Magnetization steps of spins 1 on a ring of 16 with second-neighbour bonds

All 16 sites have spin s = 1. H = Σ J Sᵢ·Sⱼ over 32 bonds:
J = 2 on 1–2, 1–16, 2–3, 3–4, 4–5, 5–6, 6–7, 7–8, 8–9, 9–10, 10–11, 11–12, 12–13, 13–14, 14–15, 15–16
J = 1 on 1–3, 1–15, 2–4, 2–16, 3–5, 4–6, 5–7, 6–8, 7–9, 8–10, 9–11, 10–12, 11–13, 12–14, 13–15, 14–16
Bound the lowest energy E(S) of each total spin. With M the total Sᶻ, which M are provably the ground state's in H − hM?

Bounds on E(S) are rounded outwards (lower ones down, upper ones up), and the largest ε is rounded up. Gaps, steps and percentages come from the printed numbers.

The polarized state has E(16) = 16×2 + 16×1 = 48. A magnon Σ uᵢS⁻ᵢ lowers this by ε if εuᵢ = Σⱼ J sⱼ(uᵢ − uⱼ). Here Σⱼ J sⱼ is 6 on every site, which leads to ε(ε − 8)³(ε² − 12ε + 28)²(ε⁴ − 24ε³ + 196ε² − 592ε + 388)² = 0. The largest ε is the top root of ε⁴ − 24ε³ + 196ε² − 592ε + 388, just under 8.945 (2-fold). With each spin split into 2s spins 1/2, magnons are bosons whose hard cores and SᶻSᶻ repulsion (J > 0) only raise the energy, so E(16 − k) ≥ 48 − 8.945k, and ε is the saturation field.

For S = 6, split H − 6M into solvable pieces and their symmetry images, whose minima add up to a lower bound. S(A) sums the spins on the sites A. M′ is a piece's own M:
  0.5 S(1,2,3)² − 2M′ is least at spin 1: 0.5×2 − 2×1 = −1 [16 images]
Bonds in several pieces get their full J: 2×1 = 2 on 1–2 (and bonds equivalent by symmetry). The pieces' fields total 3×2 = 6 on every site. Subtract the squares' s(s+1) terms, 48. The sum is −16×1 − 48 = −64, so at M = S, E(S) ≥ −64 + 6S.

A moment bound minimizes ⟨H⟩ requiring only ⟨O†O⟩ ≥ 0 for spin polynomials O of a given degree (at degree 3, scalars and vectors on connected sites), and that S² acts as S(S+1) in the moments used. From degree 2 it also uses two facts about a sector's lowest state: ⟨[H, Sᵢ·Sⱼ×Sₖ]⟩ = 0, and ⟨[O, [H, O]]⟩ ≥ 0 for O = Σ c Sᵢ·Sⱼ. At S = 6 the sizes are 8 (<0.1 s), 284 (0.5 s) and 1324 (4 s) moments. Certified bounds on E(S), with the pieces retuned for each S:
S | multiplets | magnons ≥ | pieces ≥ | degree 1 ≥ | degree 2 ≥ | degree 3 ≥ | trial ≤
15 | 15 | 39.055 | 39.000 | 19.967 | 38.320 | 38.944 | 39.056
14 | 120 | 30.110 | 30.000 | 11.582 | 29.197 | 30.001 | 30.271
13 | 664 | 21.165 | 21.000 | 3.755 | 20.634 | 21.463 | 22.006
12 | 2820 | 12.220 | 12.000 | −3.513 | 12.631 | 13.438 | 14.068
11 | 9708 | 3.275 | 3.000 | −10.222 | 5.193 | 5.982 | 6.394
10 | 28,000 | −5.670 | −4.000 | −16.371 | −1.678 | −0.901 | 0.011
9 | 69,120 | −14.615 | −10.000 | −21.962 | −7.979 | −7.238 | −6.114
8 | 148,122 | −23.560 | −16.000 | −26.994 | −13.705 | −13.035 | −11.869
7 | 278,070 | −32.505 | −22.000 | −31.466 | −18.852 | −18.278 | −17.217
6 | 459,576 | −41.450 | −28.000 | −35.379 | −23.410 | −22.883 | −22.210
5 | 669,240 | −50.395 | −33.000 | −38.734 | −27.355 | −26.734 | −25.839
4 | 854,880 | −59.340 | −36.000 | −41.529 | −30.662 | −29.921 | −28.692
3 | 945,504 | −68.285 | −39.000 | −43.765 | −33.327 | −32.525 | −31.205
2 | 877,320 | −77.230 | −42.000 | −45.442 | −35.314 | −34.553 | −33.389
1 | 625,992 | −86.175 | −45.000 | −46.561 | −36.561 | −35.968 | −35.112
0 | 227,475 | −95.120 | −48.000 | −47.120 | −37.136 | −36.625 | −36.519

Relative to the spectrum's width, about 48 + 36.519 = 84.519, the worst gaps to the trial energies are 69% for magnons (at S = 0), 14% for pieces (at S = 0), 23% for degree 1 (at S = 15), 2.5% for degree 2 (at S = 3) and 1.6% for degree 3 (at S = 3).

M = S is lowest wherever its trial energy − hS is below the lower bound − hS′ of every other spin S′. That proves these steps below saturation:
  M = 0 between h = 0 and −35.968 + 36.519 = 0.551
This, at M = 0, spans 6.2% of the saturation field. The table leaves M = 1, 2, 3, 4, 5, 6, 7, 8, 9, 10, 11, 12, 13, 14 and 15 undecided.